Chiral two-photon Rabi model: fifth level of a sector

A doublet (σz = ±1, σ₊ = σ₋† = |↑⟩⟨↓|) couples to untruncated oscillators a and b. In units of a's quantum,
H = a†a + 1.25b†b + 0.25σz + 0.25(a²σ₊ + a†²σ₋) + 0.25(b†²σ₊ + b²σ₋).
Enclose the fifth-lowest eigenvalue E among the states that H connects to |0,0,↓⟩ (no quanta in a, none in b).

Bounds are rounded outwards (lower ones down, upper ones up). Gaps and percentage errors come from the printed numbers.

a²σ₊ annihilates |0,0,↓⟩, and b†²σ₊ and a†²σ₋ alternately generate |0,0,↓⟩, |0,2,↑⟩, |2,2,↓⟩, |2,4,↑⟩, |4,4,↓⟩, …. In this chain d(n) = ⟨n|H|n⟩ and β(n) = ⟨n−1|H|n⟩², counting sites from 0.
|2j,2j,↓⟩: d(2j) = 2j + 1.25(2j) − 0.25 = 4.5j − 0.25, β(2j) = 0.0625(2j)(2j−1).
|2j,2j+2,↑⟩: d(2j+1) = 2j + 1.25(2j+2) + 0.25 = 4.5j + 2.75, β(2j+1) = 0.0625(2j+2)(2j+1).
Thus d = −0.25, 2.75, 4.25, 7.25, 8.75, 11.75, 13.25, 16.25, … and β = 0, 0.125, 0.125, 0.75, 0.75, 1.875, 1.875, 3.5, ….

For any weight q > 0, a link can lower the energy by at most qψ(n)² + (β/q)ψ(n−1)², by a completed square. So H ≥ diag R, with R(n) = d(n) − q(n) − β(n+1)/q(n+1) and q(0) = 0. For the tail, q(2j) = 0.25(2j) and q(2j+1) = 0.25(2j+2) give
R(2j) = 4.5j − 0.25 − 0.25(2j) − 0.25(2j+1) = 3.5j − 0.5,
R(2j+1) = 4.5j + 2.75 − 0.25(2j+2) − 0.25(2j+1) = 3.5j + 2.
Beyond site 8, R(n) ≥ R(9) = 16 ≥ x = 8.65, so there the pivots of H − x, eliminated inwards by p(n) = d(n) − x − β(n+1)/p(n+1), are at least q(n). From q(9) = 2.5, rounding down:
p(8): 9.1 − 5.625/2.5 → 6.85
p(7): 7.6 − 3.5/6.85 → 7.089
p(6): 4.6 − 3.5/7.089 → 4.106
p(5): 3.1 − 1.875/4.106 → 2.643
p(4): 0.1 − 1.875/2.643 → −0.61
p(3): −1.4 + 0.75/0.61 → −0.171
p(2): −4.4 + 0.75/0.171 → −0.015
p(1): −5.9 + 0.125/0.015 → 2.433
p(0): −8.9 − 0.125/2.433 → −8.952
With four negative pivots, Sylvester's law of inertia allows at most four levels below x, so E ≥ 8.65.

Cutting the chain after site 8 can only raise each level (Ritz). At x = 8.652, rounding up:
p(8): 9.098 → 9.098
p(7): 7.598 − 3.5/9.098 → 7.214
p(6): 4.598 − 3.5/7.214 → 4.113
p(5): 3.098 − 1.875/4.113 → 2.643
p(4): 0.098 − 1.875/2.643 → −0.611
p(3): −1.402 + 0.75/0.611 → −0.174
p(2): −4.402 + 0.75/0.174 → −0.091
p(1): −5.902 + 0.125/0.091 → −4.528
p(0): −8.902 + 0.125/4.528 → −8.874
Five are negative, so E < 8.652.

Likewise, with more digits and enough sites to converge, for levels 1 to 6:
level | uncoupled | lower | upper
1 | −0.25 | −0.2915 | −0.2914
2 | 2.75 | 2.7016 | 2.7017
3 | 4.25 | 4.0938 | 4.0939
4 | 7.25 | 6.9746 | 6.9747
5 | 8.75 | 8.6507 | 8.6508
6 | 11.75 | 11.1633 | 11.1634
Levels 2 and 3 stay at least 1.39 apart.

Levels 4 to 6 have the mean spacing D ≈ 2.09. Each row is a separate certificate, whose pivots keep more digits than the worked ones.
last site kept | lower (pivots) | upper (chain cut there) | gap/D | time
4 | 8.33 | 9.18 | 0.41 | 4 ms
5 | 8.50 | 8.72 | 0.11 | 4 ms
6 | 8.619 | 8.658 | 0.019 | 5 ms
8 | 8.65059 | 8.65074 | 7.2e-5 | 6 ms
9 | 8.6507043 | 8.6507100 | 2.7e-6 | 5 ms
11 | 8.6507090397 | 8.6507090468 | 3.4e-9 | 7 ms

The uncertified eigenvector's largest weights are 55% on |4,4,↓⟩, 27% on |2,4,↑⟩ and 15% on |4,6,↑⟩, with ⟨a†a⟩ ≈ 3.47, ⟨b†b⟩ ≈ 4.31 and ⟨σz⟩ ≈ −0.156. Second-order perturbation theory about site 4 gives 8.75 + 0.75/1.5 − 1.875/3 ≈ 8.625, which is too low by 1.2% of D.